Ground state of 12 particles with the Coulomb repulsion 1/r on a cone

12 identical classical particles lie on the cone z = 2ρ, ρ ≤ 1 (ρ is the distance from the z axis). Each of the 66 pairs adds v = 1/r, with r the straight-line distance. Enclose the lowest energy E₀ over all configurations.

Bounds, including the cost of any other n, are rounded outwards (lower ones down, upper ones up). Gaps come from the printed bounds, and shares of the gap are rounded so that they add up.

The tangent in r² at r = 1.85 gives v ≥ 0.81081 − 0.078969r² (rounded outwards). All points lie in a ball of squared radius 1.5625, so Σ_pairs r² ≤ 225, and E₀ ≥ 35.7. A regular 12-gon at ρ = 1 has the distances 0.518, 1, 1.414, 1.732, 1.932, 2. Unrounded, they give v = 1.932, 1.000, 0.7071, 0.5774, 0.5176, 0.5000, so E₀ ≤ 59.9.

The best of 600 numerical descents (point group Cs), with its particles grouped by place on the meridian, and with distances and energies from the unrounded positions:
particles | ρ | z | azimuths φ (°) | nearest r | Σv within
1 | 0 | 0 | – | 0.631 | 0
1 | 0.282 | 0.565 | 89 | 0.631 | 0
2 | 0.516 | 1.033 | 203 334 | 0.829 | 1.0652
8 | 1 | 2 | 0 45 89 132 177 223 269 314 | 0.75 to 0.77 | 22.4446
Pairs between rows add 1.5841 (1 with 2), 1.7323 (1 with 3), 3.5777 (1 with 4), 2.4135 (2 with 3), 4.5473 (2 with 4), 11.2727 (3 with 4). The total, verified and rounded up, gives E₀ ≤ 48.6374.

Let K(x, x′) = Σ_m K_m(s, s′) cos m(φ − φ′), s being the place on the meridian. If each K_m is a positive semidefinite form in a few functions of s, then Σ_ij K, with i = j included, is a sum of squares. Subtracting it and sharing the one-body terms among the pairs gives E₀ ≥ 66 min [v − 2K(x, x′) + W(x) + W(x′)] with W = −K(x, x)/11. With functions adapted to the trial configuration above, a semidefinite program picks K at sampled positions, and the minimum is then bounded rigorously on small cells that cover all positions. Its dual, the relaxed optimum, is a pair distribution that no configuration need have. The table gives its (uncertified) particle count and mean z in zones cut midway between the rows above. Gaps are relative to 12a|v′(a)| = 15.8, with a = 0.761 the median nearest distance.
functions for m = 0, 1, … | relaxed optimum | lower bound | gap | seconds
4 1 1 | 1.58 at ≈0, 0.29 at 0.73, 1.38 at 0.89, 8.75 at 2 | 43.75 | 31% | 6.3
5 2 2 1 | 1.17 at ≈0, 1.38 at 0.7, 0.63 at 1.02, 8.82 at 2 | 47.06 | 10% | 7.6
7 5 3 2 1 1 | 1.03 at ≈0, 0.91 at 0.64, 1.55 at 0.94, 8.51 at 2 | 48.402 | 1.5% | 8.9
9 7 5 4 3 3 2 1 1 | 1 at ≈0, 1 at 0.61, 1.66 at 0.97, 8.34 at 2 | 48.5866 | 0.32% | 11
12 10 9 7 6 5 4 3 3 2 1 1 1 | 1 at ≈0, 1 at 0.6, 1.68 at 0.98, 8.32 at 2 | 48.5916 | 0.29% | 14

A harmonic costs nothing on a thin ring where its own sum vanishes. On the trial's largest row, the unrounded angles give Σ_ij cos m(φ − φ′) = 0.01, 0.004, 0.001, 8×10⁻⁶, 0.005, 0.02, 0.39, 62.88, 0.59, 0.12, 0.01, 0.0006 for m = 1 to 12. Of the best kernel's gap of 0.0458 (with shares from unrounded values), 58% is the trial's Σ_ij K, led by m = 0 (40%), m = 3 (10%) and m = 1 (4%). Passing from sampled positions to whole cells loses 14%, and the rest is pairs above the minimum.

The number n of particles with z < 1.5 is 4 in the trial and 3.68 in the best kernel's relaxed optimum. Once n is fixed, pairs with two, one or no particles there can have separate minima. For n = 4 a new kernel gives 6 × 0.7672756 + 32 × 0.7444762 + 28 × 0.7216352 ≥ 48.6326. One more kernel is made for n = 0 to 3 together and one for n = 5 to 12 together (26 s in all), and each n takes the best bound from any kernel, the earlier ones included:
n | E, at least
0 to 1 | 49.9937
2 | 49.5418
3 | 48.7770
4 | 48.6326
5 | 49.2318
6 | 50.0107
7 to 12 | 50.7012
Every ground state thus has n = 4, and any other n costs at least 0.13 more. In all, 48.6326 ≤ E₀ ≤ 48.6374, a gap of 0.030% against the tangent's 82%.